Sums of squares for a spin-½ chain with XXZ, ZXX and X terms

Each site n ∈ ℤ has a spin ½, with Pauli matrices Xₙ, Yₙ, Zₙ, and

H = Σₙ [−XₙXₙ₊₁Zₙ₊₂ − ZₙXₙ₊₁Xₙ₊₂ − 0.25 Xₙ].

Bound the ground-state energy per site, e, by writing H as a constant plus squares.

Bounds are rounded outwards (lower ones down, upper ones up). Gaps come from the printed numbers.

Term by term, e ≥ −2.25. Anticommuting terms do better, with a term shared among its translates where that helps: (−(1/3)X₁X₂Z₃ − (1/3)X₂X₃Z₄ − (1/3)X₃X₄Z₅)² = 1/3 and (−(1/3)Z₁X₂X₃ − (1/3)Z₂X₃X₄ − (1/3)Z₃X₄X₅)² = 1/3, which leaves −0.25X₁, so e ≥ −0.25 − √(1/3) − √(1/3) ≥ −1.405.

A square A†A has a nonnegative mean, and a Pauli string's lies in [−1, 1]. Write ≃ for equality once summed over translates.
A = 5 − 3Z₁X₂X₃ − 3Z₂X₃X₄ − 3Z₃X₄X₅ has A†A = 52 − 30Z₁X₂X₃ − 30Z₂X₃X₄ − 30Z₃X₄X₅ ≃ 52 − 90Z₁X₂X₃.
B = 1 − 2iY₂Z₃ + 2X₁Z₃ − 3X₁X₂Z₃ − X₂X₃Z₄ has B†B = 19 − 12X₂ − 12X₁Z₂ + 4X₁Z₃ − 6X₁X₂Z₃ − 2X₂X₃Z₄ ≃ 19 − 12X₁ − 12X₁Z₂ + 4X₁Z₃ − 8X₁X₂Z₃.
C = 8 − 2X₃ − X₁Z₃ − 3X₁X₂Z₃ − 3X₂X₃Z₄ − 3X₃X₄Z₅ has C†C = 96 + 6X₂ − 32X₃ + 12X₄Z₅ − 16X₁Z₃ + 12X₂Z₄ − 48X₁X₂Z₃ − 48X₂X₃Z₄ − 48X₃X₄Z₅ ≃ 96 − 26X₁ + 12X₁Z₂ − 4X₁Z₃ − 144X₁X₂Z₃.
The summand of H is then ≃ 0.0111 A†A + 0.0066 B†B + 0.0066 C†C − 1.3362 + 0.0008 X₁ + 0.0032 X₁X₂Z₃ − 0.001 Z₁X₂X₃, so e ≥ −1.3362 − 0.0008 − 0.0032 − 0.001 = −1.3412.

Matrix-product states of bond dimension χ give e ≤ −1.098 (χ = 2), −1.161 (χ = 4) and −1.165 (χ = 8 to 32). From its unrounded means, the best has ⟨A†A⟩ = 7.62, ⟨B†B⟩ = 3.0 and ⟨C†C⟩ = 9.7. With their weights these contribute 0.085 + 0.020 + 0.064 = 0.169 to its excess of about 0.176 over −1.3412, and the leftover strings the rest. The best product state found has −0.976, which puts the correlation energy at about 0.189. Gaps to −1.165 below are fractions of that.

A semidefinite program finds the best squares built from all strings, of limited length, in a window of sites, with leftover terms of H bounded by their size:

most factors | most sites spanned | window | strings | e ≥ | gap | time
1 | 1 | 4 | 13 | −2.25 | 574% | 0.01 s
1 | 1 | 12 | 37 | −2.25 | 574% | 0.02 s
2 | 2 | 4 | 40 | −1.469 | 161% | 0.03 s
2 | 2 | 10 | 112 | −1.465 | 159% | 0.4 s
2 | 3 | 6 | 100 | −1.296 | 69% | 0.3 s
3 | 3 | 4 | 112 | −1.465 | 159% | 0.2 s
3 | 3 | 6 | 208 | −1.226 | 32% | 3 s
2 | 3 | 10 | 184 | −1.283 | 62% | 3 s

So −1.226 ≤ e ≤ −1.165. The lower bound comes from the row (3, 3, 6), by a separate certificate that is not printed. The row (2, 3, 6) falls from −1.296 to −1.434 when the squares may not use Xₙ anywhere, −1.351 without ZₙXₙ₊₁, −1.351 without XₙZₙ₊₁, −1.340 without XₙZₙ₊₂, −1.340 without ZₙXₙ₊₂, −1.321 without ZₙYₙ₊₁, −1.321 without YₙZₙ₊₁ and −1.302 without XₙXₙ₊₁. Other strings, which it uses no more than these, were not tested.

uncertified mean | best row's optimum | trial state
XₙXₙ₊₁Zₙ₊₂ | 0.550 | 0.493
ZₙXₙ₊₁Xₙ₊₂ | 0.550 | 0.493
Xₙ | 0.501 | 0.719
XₙZₙ₊₁ | 0.332 | 0.437
XₙZₙ₊₂ | 0.338 | 0.454